Barta bounds for the 4dδ level of OLi¹⁰⁺ at R = 3

An electron in ℝ³ has H = −½Δ − 8/r_A − 3/r_B in atomic units, with A and B fixed 3 apart. With ξ = (r_A+r_B)/3 and η = (r_B−r_A)/3, 4dδ is ρ²e^(2iφ)f(ξ)g(η), in cylindrical ρ and φ, where f has one node and g has no node. We enclose its energy E without any integral.

Bounds are rounded outwards (lower ones down, upper ones up). Gaps come from the printed bounds.

For E = −(2/9)p², 2r_Ar_B(H−E) acts on fg as the sum of
X = −(ξ²−1)∂² − 6ξ∂ + p²(ξ²−1) − 33ξ and Y = −(1−η²)∂² + 6η∂ + p²(1−η²) − 15η.
X's second eigenvalue α and Y's lowest β grow with p and cancel at 4dδ, so α + β ≥ 0 at some p proves E ≥ −(2/9)p². Barta's inequality, applied between the nodes, keeps them within the ranges of Xf/f and Yg/g for trial functions with the right numbers of nodes. These ratios have poles unless Xf and Yg vanish at the nodes.

From below, take p = 3.54, t = (ξ−1)/(ξ+1) in [0,1), and f = (ξ+1)^(1.67) e^(−3.54ξ)h(t). Then Xf/f has the term (7.08×4.67 − 33)ξ ≥ 0.0636, and the rest is −16.8336 − 6.1289t − [t(1−t)²h″ + (3 − 12.82t − 4.34t²)h′]/h. Put h = (t−0.22)exp(∫v dt) with v ≈ 0.1138, which makes Xf vanish at 0.22. That makes the rest
−3.5385 + 0.0617t + 0.2921t² − 0.0129t³,
which runs from −3.5385 at t = 0 to −3.1977 at 1. Adding the ξ term's 0.0636, α ≥ −3.475.
Put g = exp(∫v dη) with v = 2.6 + 0.7η. Then Yg/g = 12.5316 − 15η − 12.5316η² − (1−η²)(7.46 + 3.64η + 0.49η²) + 6η(2.6 + 0.7η)
= 5.0716 − 3.04η − 1.3616η² + 3.64η³ + 0.49η⁴,
whose turning and end values are 3.6000 at η = −1, 5.8544 at −0.43, 3.6032 at 0.62 and 4.8000 at 1. So β ≥ 3.600, α + β ≥ 0.125, and E ≥ −(2/9)(3.54)² ≥ −2.785. Here and below, coefficients are shown rounded, but each step and value uses the exact ones.

From above, take p = 3.51, and f = (ξ+1)^(1.7) e^(−3.51ξ)h(t). Then Xf/f has the term (7.02×4.7 − 33)ξ ≤ −0.006, and the rest is −17.034 − 6.29t − [t(1−t)²h″ + (3 − 12.64t − 4.4t²)h′]/h. Put h = (t−0.222)exp(∫v dt) with v = ℓ + (t−0.222)(−0.02), where ℓ ≈ 0.0853 has the least degree that makes Xf vanish at 0.222. That makes the rest
−3.7898 − 0.3401t − 0.1288t² − 0.0436t³ + 0.0044t⁴ − 0.0004t⁵,
which runs from −3.7898 at t = 0 to −4.2983 at 1. Adding the ξ term's −0.006, α ≤ −3.795.
Put g = exp(∫v dη) with v = 2.94 + 0.19η. Then Yg/g = 12.3201 − 15η − 12.3201η² − (1−η²)(8.8336 + 1.1172η + 0.0361η²) + 6η(2.94 + 0.19η)
= 3.4865 + 1.5228η − 2.3826η² + 1.1172η³ + 0.0361η⁴,
whose turning and end values are −1.5000 at η = −1, 3.7942 at 0.50, 3.7643 at 0.86 and 3.7800 at 1. So β ≤ 3.795, α + β ≤ 0, and E ≤ −(2/9)(3.51)² ≤ −2.737.

At p = 3.54, α's floor −3.475 becomes −11.27 with the node 0.22 at 0.21 and −5.69 with the node 0.22 at 0.23. At p = 3.54, β's floor 3.600 becomes −10.80 without the coefficient 2.6 and −0.60 without the coefficient 0.7. Without (ξ+1)^(1.67), Xf/f would fall like −11.76ξ and give no bound.

Tuning p, the nodes and the polynomials in the two exponents, of the listed degrees in t and η, gives these bounds on E. It starts from a fit to the finite-difference results below. The slack is how far the floors lie under α and β at the true p.
degrees | lower | upper | gap/(−E) | slack under α, β | time
1, 0 | −5.09 | −1.86 | 118% | 0.006, 19 | 0.1 s
1, 1 | −3.13 | −2.73 | 15% | 0.006, 4 | 0.1 s
2, 2 | −2.769 | −2.745 | 0.87% | 0.0005, 0.3 | 0.1 s
2, 3 | −2.7514 | −2.7475 | 0.14% | 0.0005, 0.05 | 0.1 s
3, 4 | −2.74816 | −2.74778 | 0.014% | 1×10⁻⁶, 0.004 | 0.2 s
4, 6 | −2.7478729 | −2.7478693 | 0.00013% | <10⁻⁶, 2×10⁻⁵ | 0.2 s

Finite differences, uncertified, give E ≈ −2.74787 and α = −β ≈ −3.786, with f vanishing at t ≈ 0.222. At degree 2, the best Yg/g touches its floor at −1.00 (weight 0.06) and 0.65 (weight 0.94), the weights being the Lagrange multipliers of the search for the highest floor. As a distribution these have ⟨η⟩ = 0.55 and ⟨η²⟩ = 0.46, against the true 0.60 and 0.41.